A lower bound worked in full for diborylacetylene (H₂BCCBH₂), (4e, 4o)

The model geometry is D2d, with these bond lengths in Å: B1–C1, B2–C2 1.49; C1–C2 1.24; B1–H1, B1–H2, B2–H3, B2–H4 1.20. Angles: B1–C1–C2 180°, C1–C2–B2 180°, H1–B1–C1 120°. Dihedral: H1–B1–B2–H3 90°. H is the Coulomb Hamiltonian of 4 electrons in the 4 natural orbitals of a ¹A₁ CASSCF/cc-pVDZ solution, with 11 inner orbitals (9 a₁, 1 b₁, 1 b₂) kept full.

Orbitals (C2v labels; main atomic weights):
1 (b₁): π(C1–C2); C1 2p 53%, C2 2p 40%
2 (b₂): π(C1–C2); C2 2p 53%, C1 2p 40%
3 (b₁): π*(C1–C2); C2 2p 57%, C1 2p 36%
4 (b₂): π*(C1–C2); C1 2p 57%, C2 2p 36%

With E_pq = Σ_σ a†_pσ a_qσ, and leaving out the constant energy of the nuclei and inner orbitals, H = Σ h_pq E_pq + ½ Σ (pq|rs)(E_pq E_rs − δ_qr E_ps). The integrals below, rounded to whole millihartrees (mEh), define this finite model, whose lower bounds say nothing about the continuum. Those not related to them by permutation symmetry are zero.
h₁₁ = −1668, h₂₂ = −1668, h₃₃ = −1369, h₄₄ = −1369, h₁₃ = 22, h₂₄ = −22
(11|11) = 452, (22|22) = 452, (33|33) = 490, (44|44) = 490, (11|22) = 410, (11|33) = 454, (11|44) = 426, (22|33) = 426, (22|44) = 454, (33|44) = 447
(12|12) = 17, (13|13) = 130, (14|14) = 13, (23|23) = 13, (24|24) = 130, (34|34) = 17
(11|13) = 13, (11|24) = 24, (12|14) = 3, (12|23) = −3, (12|34) = 15, (13|22) = −24, (13|24) = 103, (13|33) = −23, (13|44) = 10, (14|23) = 12, (14|34) = 3, (22|24) = −13, (23|34) = −3, (24|33) = −10, (24|44) = 23

Enclose its lowest singlet energy E by a trial state and a certificate short enough to check.

Energy bounds are rounded outwards (lower ones down, upper ones up), and floors on eigenvalues and the certificate's constant are rounded down. Gaps come from the printed energies.

The determinant Φ with occupations |2200⟩ has E₀ = 2h₁₁ + 2h₂₂ + (11|11) + (22|22) + 4(11|22) − 2(12|12) = −4162. These orthogonal functions have its spin:
E₃₁E₄₂Φ, with squared norm 4 and coupling to Φ 4(13|24) − 2(14|23) = 388
E₃₁²Φ/2, with coupling to Φ (13|13) = 130, lies −2h₁₁ + 2h₃₃ − (11|11) + (33|33) − 4(11|22) + 4(22|33) + 2(12|12) − 2(23|23) = 708 above it
E₄₂²Φ/2, with coupling to Φ (24|24) = 130
E₃₁²E₄₂²Φ/4, with coupling to Φ 0
On Φ and these, H − E₀ has the lower triangle [0; 388, 3740; 130, 382, 708; 130, 382, 0, 708; 0, 388, 130, 130, 1420]. The coefficients 1, −0.07, −0.14, −0.14, 0.04 give E ≤ −4162 − 68.8788/1.0604 ≤ −4226.95. Full CI, which is numerically exact, gives E ≤ −4229.185, so the correlation energy E₀ − E is 67.185 mEh.

On 4 electrons, H is a sum over pairs of K = (h + h′)/3 + v, where h and h′ act on the pair's two electrons and v is their repulsion. A singlet has on average 3 singlet and 3 triplet pairs. Each costs at least K's lowest eigenvalue for its spin (the D condition). The normalized pair 11 has 2×(−1668)/3 + 452 = −660.0, and 12 has (−1668 − 1668)/3 + 410 ± 17. Here are K's blocks, as rounded lower triangles, each with a floor on its eigenvalues that was proved by exact elimination.
Singlet 11, 13, 22, 24, 33, 44: [−660.0; 28.8, −428.3; 17.0, −4.2, −660.0; 4.2, 27.0, −28.8, −428.3; 130.0, −22.2, 13.0, −4.2, −422.7; 13.0, 4.2, 130.0, 22.2, 17.0, −422.7] ≥ −730.0
Singlet 12, 14, 23, 34: [−685.0; 19.7, −573.3; −19.7, 118.0, −573.3; 115.0, 20.3, −20.3, −448.7] ≥ −737.2
Triplet 12, 14, 23, 34: [−719.0; 13.7, −599.3; 13.7, −88.0, −599.3; 91.0, 14.3, 14.3, −482.7] ≥ −752.3
Triplet 13, 24: [−688.3; 3.0, −688.3] ≥ −691.4
So E ≥ −3×737.2 − 3×752.3 = −4468.5, a gap of 356% of the correlation energy.

Holes give the Q condition. The full shell has the Fock elements F₁₁ = −1668 + 452 + 2×410 − 17 + 2×454 − 130 + 2×426 − 13 = 1204, F₂₂ = −1668 + 452 + 2×410 − 17 + 2×426 − 13 + 2×454 − 130 = 1204, F₃₃ = −1369 + 490 + 2×454 − 130 + 2×426 − 13 + 2×447 − 17 = 1615, F₄₄ = −1369 + 490 + 2×426 − 13 + 2×454 − 130 + 2×447 − 17 = 1615, F₁₃ = −16 and F₂₄ = 16, and the energy tr(h + F) = −436. Its 4 holes have −F for h and the same repulsion, and form 3 singlet and 3 triplet pairs.
Singlet 11, 13, 22, 24, 33, 44: [−350.7; 25.9, −355.7; 17.0, −4.2, −350.7; 4.2, 27.0, −25.9, −355.7; 130.0, −25.0, 13.0, −4.2, −586.7; 13.0, 4.2, 130.0, 25.0, 17.0, −586.7] ≥ −656.4
Singlet 12, 14, 23, 34: [−375.7; 21.7, −500.7; −21.7, 118.0, −500.7; 115.0, 18.3, −18.3, −612.7] ≥ −663.2
Triplet 12, 14, 23, 34: [−409.7; 15.7, −526.7; 15.7, −88.0, −526.7; 91.0, 12.3, 12.3, −646.7] ≥ −679.1
Triplet 13, 24: [−615.7; 3.0, −615.7] ≥ −618.7
So E ≥ −436 − 3×663.2 − 3×679.1 = −4462.9, a gap of 348%.

Subtracting squares first does better. Let γ_pq = ⟨E_pq⟩ and Γ_pq,rs = Σ_στ ⟨a†_pσ a†_qτ a_sτ a_rσ⟩ = Γ_qp,sr = Γ_rs,pq in a real state, so that ⟨H⟩ = Σ h_pq γ_pq + ½ Σ (pr|qs) Γ_pq,rs. ‖B‖² is ⟨B†B⟩ summed over any spin components, and P†_pq = a†_p↑a†_q↓ + a†_q↑a†_p↓ (one term if p = q).
s₁ = ‖E₁₃ + E₂₄ + 0.3E₃₁ + 0.3E₄₂‖² = 0.09γ₁₁ + 0.09γ₂₂ + γ₃₃ + γ₄₄ + 1.09Γ₁₃,₃₁ + 1.09Γ₂₄,₄₂ + 0.6Γ₁₁,₃₃ + 1.2Γ₁₂,₃₄ + 2.18Γ₁₄,₃₂ + 0.6Γ₂₂,₄₄
s₂ = ‖P†₁₁ + P†₂₂ + 0.23P†₃₃ + 0.23P†₄₄‖² = 2.1058 − γ₁₁ − γ₂₂ − 0.0529γ₃₃ − 0.0529γ₄₄ + 0.5Γ₁₁,₁₁ + 0.5Γ₂₂,₂₂ + 0.02645Γ₃₃,₃₃ + 0.02645Γ₄₄,₄₄ + Γ₁₁,₂₂ + 0.23Γ₁₁,₃₃ + 0.23Γ₁₁,₄₄ + 0.23Γ₂₂,₃₃ + 0.23Γ₂₂,₄₄ + 0.0529Γ₃₃,₄₄
s₃ = ‖P†₁₂ + 0.14P†₃₄‖² = 2.0392 − γ₁₁ − γ₂₂ − 0.0196γ₃₃ − 0.0196γ₄₄ + Γ₁₂,₁₂ + Γ₁₂,₂₁ + 0.0196Γ₃₄,₃₄ + 0.0196Γ₃₄,₄₃ + 0.28Γ₁₂,₃₄ + 0.28Γ₁₂,₄₃
s₄ = ‖P†₁₁ + 0.43P†₁₃ + 0.17P†₃₃ + 0.04P†₂₄‖² = 1.4019 − 1.1849γ₁₁ − 0.0016γ₂₂ − 0.2138γ₃₃ − 0.0016γ₄₄ − 1.0062γ₁₃ + 0.5Γ₁₁,₁₁ + 0.1849Γ₁₃,₁₃ + 0.1849Γ₁₃,₃₁ + 0.0016Γ₂₄,₂₄ + 0.0016Γ₂₄,₄₂ + 0.01445Γ₃₃,₃₃ + 0.86Γ₁₁,₁₃ + 0.08Γ₁₁,₂₄ + 0.17Γ₁₁,₃₃ + 0.0344Γ₁₃,₂₄ + 0.1462Γ₁₃,₃₃ + 0.0344Γ₁₃,₄₂ + 0.0136Γ₂₄,₃₃
s₅ = ‖P†₂₂ − 0.43P†₂₄ + 0.17P†₄₄ − 0.04P†₁₃‖² = 1.4019 − 0.0016γ₁₁ − 1.1849γ₂₂ − 0.0016γ₃₃ − 0.2138γ₄₄ + 1.0062γ₂₄ + 0.0016Γ₁₃,₁₃ + 0.0016Γ₁₃,₃₁ + 0.5Γ₂₂,₂₂ + 0.1849Γ₂₄,₂₄ + 0.1849Γ₂₄,₄₂ + 0.01445Γ₄₄,₄₄ − 0.08Γ₁₃,₂₂ + 0.0344Γ₁₃,₂₄ + 0.0344Γ₁₃,₄₂ − 0.0136Γ₁₃,₄₄ − 0.86Γ₂₂,₂₄ + 0.17Γ₂₂,₄₄ − 0.1462Γ₂₄,₄₄
s₆ = ‖E₁₄ + E₂₃‖² = γ₃₃ + γ₄₄ + Γ₁₄,₄₁ + Γ₂₃,₃₂ + 2Γ₁₃,₄₂
s₇ = ‖E₁₃ − E₂₄ + 0.03E₃₁ − 0.03E₄₂‖² = 0.0009γ₁₁ + 0.0009γ₂₂ + γ₃₃ + γ₄₄ + 1.0009Γ₁₃,₃₁ + 1.0009Γ₂₄,₄₂ + 0.06Γ₁₁,₃₃ − 0.12Γ₁₂,₃₄ − 2.0018Γ₁₄,₃₂ + 0.06Γ₂₂,₄₄
s₈ = ‖E₁₄ − E₂₃‖² = γ₃₃ + γ₄₄ + Γ₁₄,₄₁ + Γ₂₃,₃₂ − 2Γ₁₃,₄₂

In ⟨H⟩ − 151.2s₁ − 14s₂ − 35s₃ − 79s₄ − 79s₅ − 34.3s₆ − 19s₇ − 12.8s₈, these coefficients change:
constant: −2.1058×14 − 2.0392×35 − 1.4019×79 − 1.4019×79 ≥ −322.36
γ₁₁: −1668 − 0.09×151.2 + 14 + 35 + 1.1849×79 + 0.0016×79 − 0.0009×19 ≈ −1538.89
γ₂₂: −1668 − 0.09×151.2 + 14 + 35 + 0.0016×79 + 1.1849×79 − 0.0009×19 ≈ −1538.89
γ₃₃: −1369 − 151.2 + 0.0529×14 + 0.0196×35 + 0.2138×79 + 0.0016×79 − 34.3 − 19 − 12.8 ≈ −1567.86
γ₄₄: −1369 − 151.2 + 0.0529×14 + 0.0196×35 + 0.0016×79 + 0.2138×79 − 34.3 − 19 − 12.8 ≈ −1567.86
γ₁₃: 44 + 1.0062×79 ≈ 123.49
γ₂₄: −44 − 1.0062×79 ≈ −123.49
Γ₁₁,₁₁: 226 − 0.5×14 − 0.5×79 = 179.5
Γ₁₂,₁₂: 410 − 35 = 375
Γ₁₂,₂₁: 17 − 35 = −18
Γ₁₃,₁₃: 454 − 0.1849×79 − 0.0016×79 ≈ 439.27
Γ₁₃,₃₁: 130 − 1.09×151.2 − 0.1849×79 − 0.0016×79 − 1.0009×19 ≈ −68.56
Γ₁₄,₄₁: 13 − 34.3 − 12.8 = −34.1
Γ₂₂,₂₂: 226 − 0.5×14 − 0.5×79 = 179.5
Γ₂₃,₃₂: 13 − 34.3 − 12.8 = −34.1
Γ₂₄,₂₄: 454 − 0.0016×79 − 0.1849×79 ≈ 439.27
Γ₂₄,₄₂: 130 − 1.09×151.2 − 0.0016×79 − 0.1849×79 − 1.0009×19 ≈ −68.56
Γ₃₃,₃₃: 245 − 0.02645×14 − 0.01445×79 ≈ 243.49
Γ₃₄,₃₄: 447 − 0.0196×35 ≈ 446.31
Γ₃₄,₄₃: 17 − 0.0196×35 ≈ 16.31
Γ₄₄,₄₄: 245 − 0.02645×14 − 0.01445×79 ≈ 243.49
Γ₁₁,₁₃: 26 − 0.86×79 = −41.94
Γ₁₁,₂₂: 17 − 14 = 3
Γ₁₁,₂₄: 6 − 0.08×79 = −0.32
Γ₁₁,₃₃: 130 − 0.6×151.2 − 0.23×14 − 0.17×79 − 0.06×19 = 21.49
Γ₁₁,₄₄: 13 − 0.23×14 = 9.78
Γ₁₂,₃₄: 206 − 1.2×151.2 − 0.28×35 + 0.12×19 = 17.04
Γ₁₂,₄₃: 24 − 0.28×35 = 14.2
Γ₁₃,₂₂: −6 + 0.08×79 = 0.32
Γ₁₃,₂₄: 30 − 0.0344×79 − 0.0344×79 ≈ 24.56
Γ₁₃,₃₃: −46 − 0.1462×79 ≈ −57.55
Γ₁₃,₄₂: 24 − 0.0344×79 − 0.0344×79 − 2×34.3 + 2×12.8 ≈ −24.44
Γ₁₃,₄₄: 6 + 0.0136×79 ≈ 7.07
Γ₁₄,₃₂: 206 − 2.18×151.2 + 2.0018×19 ≈ −85.58
Γ₂₂,₂₄: −26 + 0.86×79 = 41.94
Γ₂₂,₃₃: 13 − 0.23×14 = 9.78
Γ₂₂,₄₄: 130 − 0.6×151.2 − 0.23×14 − 0.17×79 − 0.06×19 = 21.49
Γ₂₄,₃₃: −6 − 0.0136×79 ≈ −7.07
Γ₂₄,₄₄: 46 + 0.1462×79 ≈ 57.55
Γ₃₃,₄₄: 17 − 0.0529×14 ≈ 16.26
Sharing each, unrounded, among its equal moments gives new integrals, and a new K.
Singlet 11, 13, 22, 24, 33, 44: [−666.93; −0.55, −664.87; 3.00, 0.23, −666.93; −0.23, 0.06, 0.55, −664.87; 21.49, −11.59, 9.78, −5.00, −558.26; 9.78, 5.00, 21.49, 11.59, 16.26, −558.26] ≥ −671.72
Singlet 12, 14, 23, 34: [−668.93; 6.42, −643.68; −6.42, −27.79, −643.68; 15.62, 33.58, −33.58, −582.61] ≥ −671.69
Triplet 12, 14, 23, 34: [−632.93; 0.42, −575.48; 0.42, 57.79, −575.48; 1.42, 27.58, 27.58, −615.24] ≥ −633.28
Triplet 13, 24: [−527.76; 24.50, −527.76] ≥ −552.26
So E ≥ −322.36 − 3×671.72 − 3×633.28 = −4237.36, a gap of 12%, and with the short trial state −4237.36 ≤ E ≤ −4226.95.

What each square buys, with the weights optimized afresh each time:
square | E ≥ with those up to it | E ≥ with all but it
s₁ | −4309.6 | −4422.1
s₂ | −4290.2 | −4261.5
s₃ | −4288.3 | −4282.8
s₄ | −4278.9 | −4278.9
s₅ | −4247.9 | −4278.9
s₆ | −4239.9 | −4243.5
s₇ | −4239.4 | −4239.6
s₈ | −4237.2 | −4239.4

A semidefinite program over all squares of aa, a†a† and a†a (DQG) certifies −4231.64 (a gap of 3.7%, in 0.06 s). Adding T1 and T2′, the sums of two squares of cubic operators whose three-electron terms cancel, gives −4229.790 (a gap of 0.90%, in 0.2 s).